# Aronszajn's intermediate Hamiltonians, which keep a few squares of a positive perturbation: 4 electrons in 4 orbitals of Sc(CH₃)₂⁺

Sc(CH₃)₂⁺, linear at the metal. Bond lengths in Å: Sc–C2 2.12; C2–H3 1.10. We keep 4 electrons in 4 localized RHF/def2-SVP orbitals, and freeze the other 34. Filled in the mean field: 1 = σ(C2–H3), 2 = σ(Sc–C2). Empty: 3 = sd(Sc), 4 = σ*(C2–H3). The exchange integrals (pq|pq) listed below are rounded up, to keep the repulsion positive.

H = Σ h_pq E_pq + ½ Σ (pq|rs) (E_pq E_rs − δ_qr E_ps), where E_pq = a†_p↑ a_q↑ + a†_p↓ a_q↓. It is defined by these rounded integrals, in units of 5 millihartree, with h_pq = h_qp and (pq|rs) = (qp|rs) = (rs|pq). Any others are zero.
h11 = −455, h22 = −395, h33 = −215, h44 = −285, h12 = −24, h13 = 3, h14 = −31, h23 = 6, h24 = −8, h34 = 5
(11|11) = 133, (11|22) = 82, (11|33) = 38, (11|44) = 124, (22|22) = 109, (22|33) = 51, (22|44) = 83, (33|33) = 58, (33|44) = 37, (44|44) = 127
(12|12) = 6, (13|13) = 1, (14|14) = 30, (23|23) = 2, (24|24) = 5, (34|34) = 1
(11|12) = 2, (11|13) = −2, (11|14) = −1, (11|23) = −1, (11|24) = 5, (11|34) = 1, (22|12) = 6, (22|13) = −1, (22|14) = 18, (22|23) = −4, (22|24) = 1, (33|12) = 2, (33|14) = 3, (33|23) = −3, (44|13) = −2, (44|14) = −2, (44|23) = −1, (44|24) = 3, (44|34) = 1
(12|14) = 2, (12|24) = 4, (14|23) = −1, (14|24) = −2, (14|34) = −1

Proved bounds are rounded outwards, and the gaps between them come from the printed numbers. Means, estimates and other approximate numbers below are rounded one at a time, so a list of them can miss its exact total in the last digit, and one that shows as zero may just be small.

Let E be the lowest energy of 4 electrons in a singlet. The plan is to write H = B + V, where B's spectrum is known and V is positive, and then to keep just enough of V. We use the whole space to decide what to keep. But the proof needs V's action on only a few states, so it also works when there are infinitely many, provided that B has only finitely many levels, and no continuum, below E. Write n1 = E_11, T12 = E_12 + E_21 and so on.

## A trial state

H is small enough to diagonalize numerically, so we use the ground state and its energy to choose a short trial state, allowing up to nine configurations and 30 determinants in all. For an upper bound, mix these configurations, where |↑↓02⟩ means a†_1↑ a†_2↓ a†_4↑ a†_4↓ acting on the vacuum, and so on:
φ1 = |2200⟩
φ2 = |0202⟩
φ3 = |↑↓02⟩ − |↓↑02⟩
φ4 = |2002⟩
φ5 = |2020⟩
The determinant |2200⟩ has the energy −2·455 − 2·395 + 133 + 109 + 4·82 − 2·6 = −1142. By the Slater–Condon rules, the lower triangle of ⟨φi|H + 1142|φj⟩ is
φ1: 0
φ2: 30, 340
φ3: 4, −32, 632
φ4: 5, 6, −40, 358
φ5: 2, 0, 0, 1, 143
Take ψ = 100 φ1 − 9 φ2 − φ3 − φ4 − φ5. Then ⟨ψ|H + 1142|ψ⟩ = −28073 and ⟨ψ|ψ⟩ = 10085, so E ≤ −1142 − 28073/10085 ≤ −1144.78.

## Choosing the solvable part

Taking V to be the whole repulsion would leave a lowest energy of about −1712, which is far too low. So put only the repulsion of the density's fluctuation into V. That is ½ Σ (pq|rs) δE_pq δE_rs, with each δE measured from its mean in φ1, and an exact Cholesky factorization shows that it is a sum of squares. What it leaves of H is
−812 − 110 n1 − 74 n2 − 68 n3 + 47.5 n4 − 11 T12 − 1.5 T13 + 2.5 T14 − 0.5 T23 + T24 + 6.5 T34
Squaring a_p ± a_q and its adjoint bounds each ±T_pq by n_p + n_q, by 4 − n_p − n_q, and so by 2. Use the first if φ1 has fewer than two electrons in p and q, the second if it has more, and otherwise 2. Putting those squares into V too leaves
B = −867 − 99 n1 − 63 n2 − 74.5 n3 + 41 n4

From here on, measure energies from −1142, so that the upper bound from ψ is −2.78. With the occupations written in a row, the lowest of B's 20 singlet levels are
−72 for 2020, −60.5 for 2110, −49 for 2200, −36 for 1120, −24.5 for 1210, 0 for 0220, 43.5 for 2011, 55 for 2101
Each square that we keep will have rank one, so adding it to B can lift only one level past a given energy. So a tight bound needs a square for each level of B below E. If no level lies between E and the energy of ψ, that is five squares.

## Keeping one square

Since V = H − B is positive, the Cauchy–Schwarz inequality gives V ≥ V|ψ⟩⟨ψ|V/⟨ψ|V|ψ⟩. More generally, for several states u,
V ≥ Σ V|u_j⟩ (S⁻¹)_jk ⟨u_k|V, with S_jk = ⟨u_j|V|u_k⟩,
because the difference is (1 − R)† V (1 − R), for R = Σ |u_j⟩ (S⁻¹)_jk ⟨u_k|V. Call B plus the right-hand side H′. It acts on each u just as H does, so it is best to start with a good trial state.
For the normalized ψ, V has a mean of about 43.9, and Vψ has a length of about 50.6, with 83% of its weight on 2200 and 16% on 0202, leaving out any smaller parts.

The lowest levels of H′ are now about −72.00, −60.50 and −36.00. In its lowest state, the part of V that has been left out has a mean of about 215.01.

## The second square

Let w be the lowest state of H′, normalized, and V′ the part of V that is left out. Adding a state χ to the u raises the energy of w by ⟨χ|V′|w⟩²/⟨χ|V′|χ⟩, but the lowest level can't rise past the present second one. For each new square, we evaluate that formula for every configuration of up to six determinants that the u don't already span. The leading candidates are those in the top three, either by that formula or by their weight in w. Here are the leading candidates out of 20 configurations, with computed values.

|2200⟩: weight 0.000 in w, raises its energy by 5.80, new lowest level −67.66
|2020⟩: weight 1.000 in w, raises its energy by 215.01, new lowest level −60.50
|↑02↓⟩ − |↓02↑⟩: weight 0.000 in w, raises its energy by 5.12, new lowest level −70.26
|0202⟩: weight 0.000 in w, raises its energy by 0.00, new lowest level −72.00

Take χ1 = |2020⟩. For the normalized χ1, V has a mean of about 215.0, and Vχ1 has a length of about 222.0, with 94% of its weight on 2020, 2.7% on 1021 and 1.8% on 0022, leaving out any smaller parts.

The lowest levels of H′ are now about −60.50, −36.61 and −24.54. In its lowest state, the part of V that has been left out has a mean of about 101.49.

## The third square

|2200⟩: weight 0.000 in w, raises its energy by 0.00, new lowest level −60.50
|2↑↓0⟩ − |2↓↑0⟩: weight 1.000 in w, raises its energy by 101.49, new lowest level −36.61
|↑2↓0⟩ − |↓2↑0⟩: weight 0.000 in w, raises its energy by 1.74, new lowest level −60.08
|↑↓20⟩ − |↓↑20⟩: weight 0.000 in w, raises its energy by 0.00, new lowest level −60.50
|0↑↓2⟩ − |0↓↑2⟩: weight 0.000 in w, raises its energy by 5.75, new lowest level −56.91

Take χ2 = |2↑↓0⟩ − |2↓↑0⟩. For the normalized χ2, V has a mean of about 101.5, and Vχ2 has a length of about 108.8, with 87% of its weight on 2110, 7.6% on 0112, 3.1% on 1111 and 1.7% on 1210, leaving out any smaller parts.

The lowest levels of H′ are now about −36.61, −25.59 and −3.05. In its lowest state, the part of V that has been left out has a mean of about 211.62.

## The fourth square

|2200⟩: weight 0.000 in w, raises its energy by 0.00, new lowest level −36.61
|↑↓20⟩ − |↓↑20⟩: weight 0.979 in w, raises its energy by 211.59, new lowest level −25.59
|↑↓↑↓⟩ − |↑↓↓↑⟩ − |↓↑↑↓⟩ + |↓↑↓↑⟩: weight 0.000 in w, raises its energy by 0.64, new lowest level −36.30
|↑02↓⟩ − |↓02↑⟩: weight 0.000 in w, raises its energy by 0.04, new lowest level −36.60
|0220⟩: weight 0.000 in w, raises its energy by 1.38, new lowest level −36.45

Take χ3 = |↑↓20⟩ − |↓↑20⟩. For the normalized χ3, V has a mean of about 219.0, and Vχ3 has a length of about 221.6, with 98% of its weight on 1120, leaving out any smaller parts.

The lowest levels of H′ are now about −25.59, −3.09 and −0.08. In its lowest state, the part of V that has been left out has a mean of about 105.05.

## The fifth square

|2200⟩: weight 0.003 in w, raises its energy by 0.00, new lowest level −25.59
|↑2↓0⟩ − |↓2↑0⟩: weight 0.951 in w, raises its energy by 105.01, new lowest level −3.16
|↑20↓⟩ − |↓20↑⟩: weight 0.000 in w, raises its energy by 0.36, new lowest level −25.40
|↑↓↑↓⟩ − |↑↓↓↑⟩ − |↓↑↑↓⟩ + |↓↑↓↑⟩: weight 0.000 in w, raises its energy by 0.11, new lowest level −25.54
|↑0↓2⟩ − |↓0↑2⟩: weight 0.000 in w, raises its energy by 0.12, new lowest level −25.53

Take χ4 = |↑2↓0⟩ − |↓2↑0⟩. For the normalized χ4, V has a mean of about 112.5, and Vχ4 has a length of about 113.9, with 97% of its weight on 1210 and 1.5% on 2110, leaving out any smaller parts.

The lowest levels of H′ are now about −3.16, −0.08 and 26.16. In its lowest state, the part of V that has been left out has a mean of about 24.96.

## The sixth square

|2200⟩: weight 0.904 in w, raises its energy by 0.00, new lowest level −3.16
2|↑↑↓↓⟩ − |↑↓↑↓⟩ − |↑↓↓↑⟩ − |↓↑↑↓⟩ − |↓↑↓↑⟩ + 2|↓↓↑↑⟩: weight 0.000 in w, raises its energy by 0.05, new lowest level −3.15
|↑02↓⟩ − |↓02↑⟩: weight 0.000 in w, raises its energy by 0.05, new lowest level −3.15
|0220⟩: weight 0.086 in w, raises its energy by 24.81, new lowest level −2.90
|0202⟩: weight 0.007 in w, raises its energy by 0.00, new lowest level −3.16

Take χ5 = |0220⟩. For the normalized χ5, V has a mean of about 289.0, and Vχ5 has a length of about 290.1, with 99% of its weight on 0220, leaving out any smaller parts.

The lowest levels of H′ are now about −2.90, 26.16 and 42.52. In its lowest state, the part of V that has been left out has a mean of about 0.17.
The lowest level is now within about 12% of the upper bound, which is our rule for stopping.

## Proving the bound

Completing squares in two different orders shows that the number of levels of H′ below L is the number of levels of B below L, less the number of negative eigenvalues of the Weinstein–Aronszajn matrix
W_jk = S_jk + ⟨u_j|V (B − L)⁻¹ V|u_k⟩.
Take L = −2.9, which has five levels of B below it. With the states as written, and not normalized, the lower triangle of W is about
ψ: 1366.1
χ1: 2.8158, −435.65
χ2: 199.66, −5.6278, −154.03
χ3: −990.20, 256.47, 1.5189, −2206.7
χ4: 1005.6, 4.7980, −166.33, −61.706, −949.98
χ5: 8485.9, 567.51, −1.8645, −2629.9, 192.83, 29079
Gaussian elimination in exact arithmetic, on the unrounded matrix, gives pivots of about 1366, −436, −183, −2660, −1086 and −328, of which five are negative. So H′ has no level below L, and E ≥ −1142 − 2.9 = −1144.9.

## Result

So −1144.90 ≤ E ≤ −1144.78 is proved for this Hamiltonian. The window is 0.12 wide (about 0.60 millihartree), against the 2.78 by which the upper bound lies below the mean-field determinant. Diagonalizing in floating point gives E ≈ −1144.84, which isn't part of the proof.

# The same method for 5 electrons in 4 orbitals of the radical [C]1=NCO1

The radical C₂H₂NO (SMILES [C]1=NCO1, with its heavy atoms numbered from the left). Bond lengths in Å: N–C3 1.47. We keep 5 electrons in 4 localized ROHF/6-31G orbitals of the doublet, and freeze the other 24. Filled in the mean field: 1 = σ(N–C3), 2 = sp(N). Half filled: 3 = sp(C1). Empty: 4 = σ*(N–C3). The exchange integrals (pq|pq) listed below are rounded up, to keep the repulsion positive.

H = Σ h_pq E_pq + ½ Σ (pq|rs) (E_pq E_rs − δ_qr E_ps), where E_pq = a†_p↑ a_q↑ + a†_p↓ a_q↓. It is defined by these rounded integrals, in units of 10 millihartree, with h_pq = h_qp and (pq|rs) = (qp|rs) = (rs|pq). Any others are zero.
h11 = −286, h22 = −261, h33 = −171, h44 = −188, h12 = −16, h13 = −6, h14 = −34, h23 = 1, h24 = −6, h34 = −4
(11|11) = 70, (11|22) = 49, (11|33) = 32, (11|44) = 65, (22|22) = 76, (22|33) = 29, (22|44) = 50, (33|33) = 60, (33|44) = 30, (44|44) = 64
(12|12) = 3, (13|13) = 3, (14|14) = 17, (23|23) = 1, (24|24) = 5, (34|34) = 2
(11|12) = 2, (11|13) = 6, (11|14) = 4, (11|24) = 5, (11|34) = −1, (22|12) = 2, (22|13) = 4, (22|14) = 15, (22|23) = −3, (22|24) = −1, (22|34) = 3, (33|12) = −2, (33|13) = −6, (33|14) = 2, (33|23) = 1, (33|24) = −1, (33|34) = 2, (44|12) = 2, (44|13) = 6, (44|14) = 3, (44|24) = 4, (44|34) = −1
(12|13) = 1, (12|14) = 2, (12|23) = 1, (12|24) = 3, (13|14) = −1, (13|24) = 1, (13|34) = −1, (14|24) = −1, (14|34) = 4, (23|24) = 1, (24|34) = −1

Let E be the lowest energy of 5 electrons in a doublet.

## A trial state

H is small enough to diagonalize numerically, so we use the ground state and its energy to choose a short trial state, allowing up to nine configurations and 30 determinants in all. For an upper bound, mix these configurations, where |22↑0⟩ means a†_1↑ a†_1↓ a†_2↑ a†_2↓ a†_3↑ acting on the vacuum, and so on:
φ1 = |22↑0⟩
φ2 = |02↑2⟩
φ3 = |↑202⟩
φ4 = |20↑2⟩
φ5 = |2↑20⟩
φ6 = |↑↓↑2⟩ − |↓↑↑2⟩
φ7 = |↑220⟩
φ8 = 2|↑↑2↓⟩ − |↑↓2↑⟩ − |↓↑2↑⟩
φ9 = |↑2↑↓⟩ − 2|↑2↓↑⟩ + |↓2↑↑⟩
The determinant |22↑0⟩ has the energy −2·286 − 2·261 − 171 + 70 + 76 + 4·49 + 2·32 + 2·29 − 2·3 − 3 − 1 = −811. By the Slater–Condon rules, the lower triangle of ⟨φi|H + 811|φj⟩ is
φ1: 0
φ2: 17, 187
φ3: −4, 9, 165
φ4: 5, 3, −1, 171
φ5: 2, 0, 0, 1, 40
φ6: 2, −22, 3, −22, 4, 316
φ7: −1, −4, 2, 0, 16, −1, 67
φ8: −3, 0, 0, −3, 30, −6, −12, 852
φ9: 3, −3, −3, 0, 0, 0, 9, −6, 477
Take ψ = 200 φ1 − 18 φ2 + 6 φ3 − 6 φ4 − 12 φ5 − 3 φ6 + 5 φ7 + φ8 − φ9. Then ⟨ψ|H + 811|ψ⟩ = −82144 and ⟨ψ|ψ⟩ = 40595, so E ≤ −811 − 82144/40595 ≤ −813.02.

## Choosing the solvable part

Taking V to be the whole repulsion would leave a lowest energy of about −1294, which is far too low. So put only the repulsion of the density's fluctuation into V. That is ½ Σ (pq|rs) δE_pq δE_rs, with each δE measured from its mean in φ1, and an exact Cholesky factorization shows that it is a sum of squares. What it leaves of H is
−640 − 62.5 n1 − 24.5 n2 − 22 n3 + 28 n4 − 11.5 T12 + 5.5 T13 + 1.5 T14 − 3 T23 − 1.5 T24 + 1.5 T34
Squaring a_p ± a_q and its adjoint bounds each ±T_pq by n_p + n_q, by 4 − n_p − n_q, and so by 2. Use the first if φ1 has fewer than two electrons in p and q, the second if it has more, and otherwise 2. Putting those squares into V too leaves
B = −726 − 45.5 n1 − 10 n2 − 15 n3 + 26.5 n4

From here on, measure energies from −811, so that the upper bound from ψ is −2.02. With the occupations written in a row, the lowest of B's 20 doublet levels are
−46 for 2120, −41 for 2210, −10.5 for 1220, −9.5 for 2021, −4.5 for 2111 (two states), 0.5 for 2201, 26 for 1121 (two states), 31 for 1211 (two states)
Each square that we keep will have rank one, so adding it to B can lift only one level past a given energy. So a tight bound needs a square for each level of B below E. If no level lies between E and the energy of ψ, that is six squares.

## Keeping one square

For the normalized ψ, V has a mean of about 37.6, and Vψ has a length of about 40.2, with 93% of its weight on 2210 and 5.9% on 0212, leaving out any smaller parts.

The lowest levels of H′ are now about −45.98, −10.51 and −9.65. In its lowest state, the part of V that has been left out has a mean of about 86.08.

## The second square

Here are the leading candidates out of 20 configurations, with computed values.

|22↑0⟩: weight 0.004 in w, raises its energy by 20.37, new lowest level −33.69
|2↑20⟩: weight 0.996 in w, raises its energy by 86.07, new lowest level −12.57
|↑220⟩: weight 0.000 in w, raises its energy by 3.27, new lowest level −44.98
|02↑2⟩: weight 0.000 in w, raises its energy by 0.02, new lowest level −45.97

Take χ1 = |2↑20⟩. For the normalized χ1, V has a mean of about 86.0, and Vχ1 has a length of about 90.9, with 89% of its weight on 2120, 3.5% on 0122, 3.4% on 1121 and 3.1% on 1220, leaving out any smaller parts.

The lowest levels of H′ are now about −12.57, −9.65 and −4.55. In its lowest state, the part of V that has been left out has a mean of about 67.24.

## The third square

|22↑0⟩: weight 0.003 in w, raises its energy by 5.37, new lowest level −10.12
|↑220⟩: weight 0.897 in w, raises its energy by 66.76, new lowest level −9.65
|↑↓2↑⟩ − |↓↑2↑⟩: weight 0.001 in w, raises its energy by 0.59, new lowest level −12.46
2|↑↑2↓⟩ − |↑↓2↑⟩ − |↓↑2↑⟩: weight 0.001 in w, raises its energy by 0.03, new lowest level −12.56

Take χ2 = |↑220⟩. For the normalized χ2, V has a mean of about 77.5, and Vχ2 has a length of about 80.0, with 94% of its weight on 1220 and 4.0% on 2120, leaving out any smaller parts.

The lowest levels of H′ are now about −9.65, −4.55 and −4.51. In its lowest state, the part of V that has been left out has a mean of about 137.64.

## The fourth square

|22↑0⟩: weight 0.023 in w, raises its energy by 0.04, new lowest level −9.64
|202↑⟩: weight 0.974 in w, raises its energy by 137.63, new lowest level −4.56
|↑↓2↑⟩ − |↓↑2↑⟩: weight 0.000 in w, raises its energy by 4.62, new lowest level −8.53
|↑022⟩: weight 0.000 in w, raises its energy by 3.00, new lowest level −8.73
|02↑2⟩: weight 0.000 in w, raises its energy by 0.00, new lowest level −9.65

Take χ3 = |202↑⟩. For the normalized χ3, V has a mean of about 141.5, and Vχ3 has a length of about 145.0, with 95% of its weight on 2021, 2.3% on 1022 and 2.3% on 1121, leaving out any smaller parts.

The lowest levels of H′ are now about −4.56, −4.51 and −2.09. In its lowest state, the part of V that has been left out has a mean of about 69.43.

## The fifth square

|22↑0⟩: weight 0.016 in w, raises its energy by 0.18, new lowest level −4.51
|2↑↓↑⟩ − |2↓↑↑⟩: weight 0.915 in w, raises its energy by 64.45, new lowest level −4.51
2|2↑↑↓⟩ − |2↑↓↑⟩ − |2↓↑↑⟩: weight 0.067 in w, raises its energy by 6.35, new lowest level −4.55
|↑2↓↑⟩ − |↓2↑↑⟩: weight 0.000 in w, raises its energy by 2.11, new lowest level −4.52

Take χ4 = |2↑↓↑⟩ − |2↓↑↑⟩. For the normalized χ4, V has a mean of about 69.0, and Vχ4 has a length of about 71.3, with 94% of its weight on 2111, 2.6% on 1211 and 2.6% on 1112, leaving out any smaller parts.

The lowest levels of H′ are now about −4.51, −2.13 and 0.49. In its lowest state, the part of V that has been left out has a mean of about 73.51.

## The sixth square

|22↑0⟩: weight 0.004 in w, raises its energy by 0.02, new lowest level −4.50
2|2↑↑↓⟩ − |2↑↓↑⟩ − |2↓↑↑⟩: weight 0.994 in w, raises its energy by 73.50, new lowest level −2.14
2|↑2↑↓⟩ − |↑2↓↑⟩ − |↓2↑↑⟩: weight 0.000 in w, raises its energy by 1.60, new lowest level −4.00
|↑↓↑2⟩ − |↓↑↑2⟩: weight 0.000 in w, raises its energy by 1.79, new lowest level −3.76
|02↑2⟩: weight 0.000 in w, raises its energy by 0.07, new lowest level −4.47

Take χ5 = 2|2↑↑↓⟩ − |2↑↓↑⟩ − |2↓↑↑⟩. For the normalized χ5, V has a mean of about 74.0, and Vχ5 has a length of about 76.6, with 93% of its weight on 2111, 3.1% on 1112 and 1.9% on 1211, leaving out any smaller parts.

The lowest levels of H′ are now about −2.14, 0.49 and 14.03. In its lowest state, the part of V that has been left out has a mean of about 0.47.
The lowest level is now within about 12% of the upper bound, which is our rule for stopping.

## Proving the bound

Take L = −2.14, which has six levels of B below it. With the states as written, and not normalized, the lower triangle of W is about
ψ: −10134
χ1: −68.76, −100.8
χ2: −273.8, −163.6, −645.4
χ3: 4570, −3.734, 79.93, −2557
χ4: −2181, −60.03, −42.78, −142.8, −3881
χ5: −2780, −17.49, −119.4, 150.9, −538.2, −13444
Gaussian elimination in exact arithmetic, on the unrounded matrix, gives pivots of about −10134, −100, −377, −484, −835 and −2212, of which six are negative. So H′ has no level below L, and E ≥ −811 − 2.14 = −813.14.

## Result

So −813.14 ≤ E ≤ −813.02 is proved for this Hamiltonian. The window is 0.12 wide (about 1.2 millihartree), against the 2.02 by which the upper bound lies below the mean-field determinant. Diagonalizing in floating point gives E ≈ −813.07, which isn't part of the proof.